Two electrons and a fixed charge of 1.5, lowest ¹Pᵉ state: finding a lower bound with a short, complete proof

Electrons 1 and 2 move around a fixed nucleus of charge 1.5. Their distances from it are a and b, and from each other u, and ∇ acts on the coordinates of both. E is the lowest level with orbital angular momentum 1 and even parity whose spatial wave function is symmetric in 1 and 2. In atomic units
  H = −∇²/2 + V, with V = −3/(2a) − 3/(2b) + 1/u.
A large variational calculation gives a computed E, which guides the searches but is not used in the proofs. The task is to prove a lower bound without a basis set, and to find an upper bound.

Use Hylleraas's coordinates s = a + b, t = a − b and u. Let p = ab, and let c = (a² + b² − u²)/(2ab) be the cosine of the angle at the nucleus. So V = 1/u − 3s/(2p), and the configurations are |t| ≤ u ≤ s. The Cartesian coordinates x₁, y₁, x₂, y₂ are measured from the nucleus. The lowest state with angular momentum 0 about the z axis is unique and has no nodes beyond those that its symmetry forces, so it is χ times a function of s, t and u that is even in t, where χ = (x₁y₂ − y₁x₂)st. As ∇²χ = 0, ∇²(χf) = χΔf, where Δf = ∇²f + 2∇χ·∇f/χ. Then
  |∇s|² = 2, |∇t|² = 2, |∇u|² = 2, ∇s·∇t = 0, ∇s·∇u = s(1 − c)/u, ∇t·∇u = t(1 + c)/u, Δs = 4/s + 4s/p, Δt = 4/t − 4t/p, Δu = 12/u.

The local energy of φ = χ exp(−S) is
  W = Hφ/φ = V + ΔS/2 − |∇S|²/2.
For any state ψ of this form, integration by parts gives ⟨ψ|H − W|ψ⟩ = ∫|∇ψ − ψ∇φ/φ|²/2 ≥ 0, so E ≥ inf W (Barta's inequality). Here S must be finite inside the region. It may have cusps, but no kink across a surface, which would add a delta function to W. To be checked by hand, the proof must be short, so allow at most 30 terms in the numerator of W minus a constant, as one fraction in s, t and u. Limits are for ε → 0⁺. Proved bounds are rounded outwards.

A beam search adds simple terms to S one at a time, within that limit, with constants sized from the variational calculation. At each step it keeps up to three forms of S, judged by their gap to the computed E and the length of the numerator, and in all it tries about 100. The steps below retrace the winning form, and show in hindsight that all but the last fall short of the final bound. Each new term is compared with others that are picked afterwards, from those that do clearly worse, or from the best few of those that are too long for the search.

Start with S = αs, for which
  W = 2α/s + 1/u − α² + (4α − 3)s/(2p).
A search over simple configurations finds a few that bound inf W from above.
  At s = 5 + ε, t = 5, u = 5 (electron 2 at the nucleus, in line on the same side of the nucleus), εW tends to C₁ = 4α − 3, which must not be negative.
  At s = 2/ε, t = 0, u = 1/ε (both far away, 60° apart as seen from the nucleus), W tends to W₁ = −α².
So inf W ≤ W₁ + C₁/2 = −α² + 2α − 3/2 = −1/2 − (α − 1)². Whatever the coefficients, that is at most −0.5.

Some candidates for a term βf, with all the coefficients optimized (computed):
  f | terms in the numerator | best β | inf W
  t²u/s² | 18 | −0.042 | −0.469
  t²/(200 + s²) | 37 | no gain (meaning under about 1% of what is left to gain)
  ln(20 + a) + ln(20 + b) | 32 | 20 | −0.343
  st²/(s² + t²) | 14 | −0.23 | −0.464
  t²/s | 8 | −0.069 | −0.393
  t⁴/s³ | 12 | −0.022 | −0.461
The winning form has f = t²/s, for which Δf = 12/s − 12t²/(sp), so that S = αs + βt²/s.
The optimum has α ≈ 0.542 and β ≈ −0.0694. To leave room to round the coefficients, aim for E ≥ −0.4.

Round the coefficients to fractions one at a time, optimizing the rest again. Repeat with larger denominators, and keep the shortest proof found. With S = 109s/200 − 7t²/(100s),
  ∂S/∂s = 109/200 + 7t²/(100s²)
  ∂S/∂t = −7t/(50s)
  ∂S/∂u = 0
  ΔS = 67/(50s) + 109s/(50p) + 21t²/(25sp)
Multiply W + 0.4 by D = 40000s⁴u(s² − t²), which is positive, one part at a time:
  D(V + 0.4) = 40000s⁶ − 240000s⁵u − 40000s⁴t² + 16000s⁶u − 16000s⁴t²u
  DΔS/2 = 201200s⁵u + 40400s³t²u
  D|∇S|²/2 = u(109s² + 14t²)²(s² − t²) + 784s²t²u(s² − t²)
    = 11881s⁶u − 8045s⁴t²u − 3640s²t⁴u − 196t⁶u
  N = D(W + 0.4) = 40000s⁶ − 38800s⁵u − 40000s⁴t² + 40400s³t²u + 4119s⁶u − 7955s⁴t²u + 3640s²t⁴u + 196t⁶u
Take out squares, and factors that can't be negative in any configuration:
  N = 87s⁴u(s² − t²) + 28u(144s² + 7t²)(s² − t²)² + 40000s³(s − u)(s² − t²) + 1200s⁵u + 400s³t²u
In the final forms, every term is a product of squares and of factors that are nonnegative in the allowed ranges, so W ≥ −0.4 everywhere, and E ≥ −0.4.

For an upper bound, try ψ = χP exp(−S), with S = αs and P a polynomial. With the parameters optimized (computed), a constant polynomial gives −0.2825.
For one more term in it, nine candidates are tried. The best, and a few of those that do clearly worse, would give:
  su: −0.2889
  t²u: −0.3034
  st²: −0.3021
Keep t²u.

Take S = 4s/7 and P = 292 + t²u. By the variational principle E ≤ ⟨WP² + |∇P|²/2⟩/⟨P²⟩, where ⟨X⟩ is the mean of X with weight |χ|² exp(−2S). Here
  W = V + ΔS/2 − |∇S|²/2 = 8/(7s) + 1/u − 16/49 − 5s/(14p)
  P² = 85264 + 584t²u + t⁴u²
  |∇P|²/2 = 3t⁴ + 4t²u² + 2t⁴c
The volume element times |χ|² is proportional to s²t²u(s² − t²)(s² − u²)(u² − t²), with t from 0 to u, u from 0 to s and s from 0 to ∞. Every integral is then a sum of ∫sˡtᵐuⁿ exp(−ks) = (l + m + n + 2)!/((m + 1)(m + n + 2)kˡ⁺ᵐ⁺ⁿ⁺³).
With the exact means, ⟨P²⟩ ≈ 806616.9 and ⟨WP² + |∇P|²/2⟩ ≈ −244082.3, which proves E ≤ −0.3026.

Together, −0.4 ≤ E ≤ −0.3026, a window of 0.0974. The continuum for this symmetry starts at −0.28125 (the symmetry rules out s orbitals), so the state is bound.